Bottom of the lowest band, from local energies, in a base-centred orthorhombic lattice with space group Cmm2

A particle in the infinite continuum has H = −∇² + V, where

V = 1.5 C₁ + 2 C₂ − 2 C₃
C₁ = cos z
C₂ = sin z
C₃ = cos x cos y cos z

The coordinates are the phases bᵢ·r of the conventional cell's reciprocal basis, so ∇² = ∂x² + 1.5∂y² + 2∂z², with energies in units of ħ²b₁²/2m. Reciprocal vectors G = (h, j, l) have integer entries with h + j even, and |G|² = h² + 1.5j² + 2l². Bound the least energy E₀, which is measured from V's mean.

Bounds are rounded outwards (lower ones down, upper ones up). Percentages come from the printed numbers.

Term by term V ≥ −(1.5×1 + 2×1 + 2×1) = −5.5, and subdividing the cell proves V ≥ v = −4.04. To improve on E₀ ≥ −4.04, write H = (∇ + ∇S)†·(∇ + ∇S) + ε, with S real and periodic. Here ε = V + ∇²S − |∇S|² is the local energy of exp(−S). The first term is nonnegative and annihilates exp(−S), so min ε ≤ E₀ ≤ max ε (Barta).

Build S from C₁, C₂ and C₃. Each symmetrized wave C below has −∇²C = tC, so its coefficient in ∇Cᵢ·∇Cⱼ is that in CᵢCⱼ times (tᵢ + tⱼ − t)/2.

wave | t | size at most
C₁ | 2 | 1
C₂ | 2 | 1
C₃ | 4.5 | 1
C₄ = cos x cos y | 2.5 | 1
C₅ = cos 2x | 4 | 1
C₆ = cos 2y | 6 | 1
C₇ = cos 2z | 8 | 1
C₈ = sin 2z | 8 | 1
C₉ = cos 2x cos 2y | 10 | 1
C₁₀ = cos x cos y cos 2z | 10.5 | 1
C₁₁ = cos x cos y sin 2z | 10.5 | 1
C₁₂ = cos 2x cos 2z | 12 | 1
C₁₃ = cos 2y cos 2z | 14 | 1
C₁₄ = cos 2x cos 2y cos 2z | 18 | 1

C₁² = 1/2 + (1/2) C₇, so |∇C₁|² = 1 − C₇
C₁C₂ = (1/2) C₈, so ∇C₁·∇C₂ = −C₈
C₁C₃ = (1/2) C₄ + (1/2) C₁₀, so ∇C₁·∇C₃ = C₄ − C₁₀
C₂² = 1/2 − (1/2) C₇, so |∇C₂|² = 1 + C₇
C₂C₃ = (1/2) C₁₁, so ∇C₂·∇C₃ = −C₁₁
C₃² = 1/8 + (1/8) C₅ + (1/8) C₆ + (1/8) C₇ + (1/8) C₉ + (1/8) C₁₂ + (1/8) C₁₃ + (1/8) C₁₄, so |∇C₃|² = 9/16 + (5/16) C₅ + (3/16) C₆ + (1/16) C₇ − (1/16) C₉ − (3/16) C₁₂ − (5/16) C₁₃ − (9/16) C₁₄

For S = s₁C₁ + s₂C₂ + s₃C₃, ε has mean −s₁² − s₂² − 0.5625 s₃², and its terms include C₁ times 1.5 − 2 s₁, C₂ times 2 − 2 s₂ and C₃ times −2 − 4.5 s₃.

The coefficients 0.75, 1 and −4/9 would make ∇²S cancel V. Tuned for a term-by-term estimate, S = 0.28 C₂ − 0.44 C₃ gives
ε = −0.1873 + 1.5 C₁ + 1.44 C₂ − 0.02 C₃ − 0.0605 C₅ − 0.0363 C₆ − 0.0905 C₇ + 0.0121 C₉ − 0.2464 C₁₁ + 0.0363 C₁₂ + 0.0605 C₁₃ + 0.1089 C₁₄.
The waves add up to at most 3.612 in size, so E₀ ≥ −3.80.

Tuned for the true minimum, S = 0.24 C₁ + 0.48 C₂ − 0.38 C₃ gives
ε = −0.369225 + 1.02 C₁ + 1.04 C₂ − 0.29 C₃ + 0.1824 C₄ − 0.045125 C₅ − 0.027075 C₆ − 0.181825 C₇ + 0.2304 C₈ + 0.009025 C₉ − 0.1824 C₁₀ − 0.3648 C₁₁ + 0.027075 C₁₂ + 0.045125 C₁₃ + 0.081225 C₁₄.
At (0, π, 3π/2), ε ≈ −1.81, and subdivision proves −1.82 ≤ ε ≤ 1.7 everywhere.

Since min ε is concave in S, it can be maximized numerically, and then proved by subdivision. The listed waves join S in order of their terms' sizes in the last ε above. The shortfall is measured from the upper end of −1.1971 ≤ E₀ ≤ −1.1970, which Ritz's method and a Schur complement give in 634 fully symmetric functions (the ground state is positive, so it has that symmetry).

waves in S | rounded coefficients of C₁, C₂, C₃ | E₀ ≥ | relative shortfall | time
C₁, C₂ and C₃ | 0.25, 0.49, −0.38 | −1.81 | 51% | 45 ms
+ C₈, C₁₁ | 0.37, 0.62, −0.40 | −1.69 | 41% | 60 ms
+ C₄, C₇, C₁₀ | 0.51, 0.63, −0.35 | −1.40 | 17% | 0.2 s
+ C₅, C₆, C₉, C₁₂, C₁₃, C₁₄ | 0.48, 0.63, −0.36 | −1.31 | 9.4% | 1.8 s
+ 14 more from the previous row's ε | 0.56, 0.70, −0.39 | −1.239 | 3.5% | 0.6 s

The dual of the first row minimizes the energy over densities subject only to the uncertainty relation ⟨−∇²⟩ ≥ ⟨C₁⟩²/⟨1 − C₇⟩ and those for other mixtures of C₁, C₂ and C₃. These means are uncertified:

mean of | relaxed density | ground state
C₁ | −0.55 | −0.44
C₂ | −0.48 | −0.50
C₃ | 0.33 | 0.12
−∇² | 0.66 | 0.71

Second-order perturbation theory gives −1.5²×(1/2)/2 − 2²×(1/2)/2 − 2²×(1/8)/4.5 ≈ −1.674, which is provably too low, by about 40% of |E₀|.